Sturmian bounds for H₇⁶⁺ as a piece of the triangular lattice

Nuclei 1–7, each of charge 1, are fixed in the xy plane at (0,2), (2,0), (2,2), (3,1), (4,0), (4,2) and (6,2), with x in units of 0.75 and y in units of 0.75√3. An electron in ℝ³, at distances r₁, …, r₇ from them, has H = −½Δ − 1/r₁ − … − 1/r₇ in atomic units. We enclose its ground energy E.

Bounds are rounded outwards (lower ones down, upper ones up), and the ratios Mv/v up for E's lower bound and down for its upper one. Gaps and percentages of −E come from the printed bounds.

The point group C₂v makes the sites within {1,7}, {2,5} and {3,6} equivalent. The table gives the distances Rᵢⱼ, the potential of the other charges Zⱼ, and ⟨H⟩ (rounded up) in each nucleus's own 1s orbital. Distances, overlaps and matrices are shown rounded, but used unrounded.
site | to 1 | to 2 | to 3 | to 4 | to 5 | to 6 | to 7 | Σ Zⱼ/Rᵢⱼ | 1s energy
1 | 0 | 3 | 1.5 | 2.60 | 3.97 | 3 | 4.5 | 2.19 | −2.59
2 | 3 | 0 | 2.60 | 1.5 | 1.5 | 3 | 3.97 | 2.64 | −2.95
3 | 1.5 | 2.60 | 0 | 1.5 | 3 | 1.5 | 3 | 3.05 | −3.28
4 | 2.60 | 1.5 | 1.5 | 0 | 1.5 | 1.5 | 2.60 | 3.44 | −3.58
Site 4 gives E ≤ −3.58, and merging all 7 units of charge gives E ≥ −24.5.

In the inner product of −½Δ + k²/2, k/rᵢ = Σₙ Pᵢₙ/n, where Pᵢₙ projects on the n² Sturmians of shell n about site i (hydrogen orbitals, all with exponent k). So H ≥ −k²/2 exactly when K = Σ ZᵢPᵢₙ/n is at most k (Birman–Schwinger). Past shell N, replacing 1/n by 1/(N+1) raises K and gives a lower bound on E, while replacing it by 0 gives an upper bound. As Σₙ Pᵢₙ = 1, either leaves a finite matrix.

For N = 1, K ≤ 3.5 + ½Σ ZᵢPᵢ₁, and that sum's nonzero eigenvalues are those of Mᵢⱼ = S(Rᵢⱼ)Zⱼ, with the overlap S(R) = (1+kR)e^(−kR). For a positive v, the top one lies between the least and greatest (Mv)ᵢ/vᵢ (Collatz–Wielandt). At k = 4.1, S(1.5) = 0.015 and the rest are under 0.0005. Here are M, with its columns summed over equivalent sites, and a v:
M | 1,7 | 2,5 | 3,6 | 4 | v | Mv/v
1 | 1.000 | <0.001 | 0.015 | <0.001 | 1 | 1.016
2 | <0.001 | 1.015 | <0.001 | 0.015 | 1 | 1.031
3 | 0.015 | <0.001 | 1.015 | 0.015 | 1 | 1.047
4 | 0.001 | 0.031 | 0.031 | 1 | 1 | 1.062
So K ≤ 3.5 + 1.062/2 ≤ 4.1, and E ≥ −8.405.
For the upper bound, K ≥ Σ ZᵢPᵢ₁. At k = 1.75, S(1.5) = 0.263, S(2.60) = 0.059, S(3) = 0.033, S(3.97) = 0.0077 and S(4.5) = 0.0034. Here are M, with its columns summed over equivalent sites, and a v:
M | 1,7 | 2,5 | 3,6 | 4 | v | Mv/v
1 | 1.003 | 0.040 | 0.295 | 0.059 | 2 | 1.801
2 | 0.040 | 1.263 | 0.092 | 0.263 | 3 | 1.849
3 | 0.295 | 0.092 | 1.263 | 0.263 | 4 | 1.807
4 | 0.118 | 0.525 | 0.525 | 1 | 5 | 1.782
So K reaches 1.782 ≥ 1.75, and E ≤ −1.53125.

More shells, with k tuned, give these bounds in interval arithmetic. Only functions invariant under C₂v are needed, as the ground state is positive.
N | functions | tail 7/(N+1) | lower | upper | gap/(−E) | time
1 | 4 | 7/2 | −8.10 | −1.58 | 167% | 50 ms
2 | 15 | 7/3 | −4.95 | −2.38 | 66% | 40 ms
3 | 37 | 7/4 | −4.19 | −3.07 | 29% | 40 ms
4 | 73 | 7/5 | −3.99 | −3.53 | 12% | 40 ms
6 | 202 | 1 | −3.923 | −3.862 | 1.6% | 0.1 s
8 | 430 | 7/9 | −3.913 | −3.892 | 0.54% | 0.3 s
12 | 1295 | 7/13 | −3.9073 | −3.9008 | 0.17% | 3.2 s
14 | 1988 | 7/15 | −3.9065 | −3.9023 | 0.11% | 7.1 s
From N = 8 to 14 the gap falls like N^−2.9. The upper bound passes site 4's −3.58 by N = 6. An uncertified Ritz calculation in 337 Gaussians gives −3.9049.

A cut only misprices the weight beyond it. Here, uncertified, are the N = 14 trial state's weights ⟨Pᵢₙ⟩ in percent, the Gaussians' ⟨1/rᵢ⟩ = −∂E/∂Zᵢ, and the same derivative of the N = 2 lower bound.
site | n=1 | 2 | 3 | 4 | 5 | 6 | n>6 | ⟨1/rᵢ⟩ | at N=2
1 | 0.8 | 4.5 | 15.4 | 28.7 | 28.5 | 14.3 | 7.8 | 0.418 | 0.911
2 | 5.6 | 16.5 | 29.7 | 27.5 | 13.5 | 3.9 | 3.3 | 0.589 | 1.11
3 | 17.0 | 29.1 | 31.5 | 16.0 | 3.9 | 1.1 | 1.4 | 0.808 | 1.26
4 | 43.4 | 36.2 | 15.9 | 2.8 | 0.9 | 0.2 | 0.6 | 1.16 | 1.64
So ⟨−½Δ⟩ ≈ −3.905 + 2×0.418 + 2×0.589 + 2×0.808 + 1.16 ≈ 0.89. Cutting only some sites from 8 shells to 2 drops the lower bound from −3.913 to −4.335 for {1,7} (11% of −E), −4.191 for {2,5} (7.1%), −4.038 for {3,6} (3.2%) and −3.924 for {4} (0.28%).

Changing the charge of {2,5}, at N = 8:
charge | E
0.25 | [−3.170, −3.153]
0.5 | [−3.396, −3.377]
0.75 | [−3.639, −3.620]
1 | [−3.913, −3.892]
1.25 | [−4.242, −4.213]
1.5 | [−4.668, −4.612]
E is concave in it, with slope −2⟨1/r₂⟩. So the chords from 1 to 0.75 and 1.25 prove 0.50 ≤ ⟨1/r₂⟩ ≤ 0.700.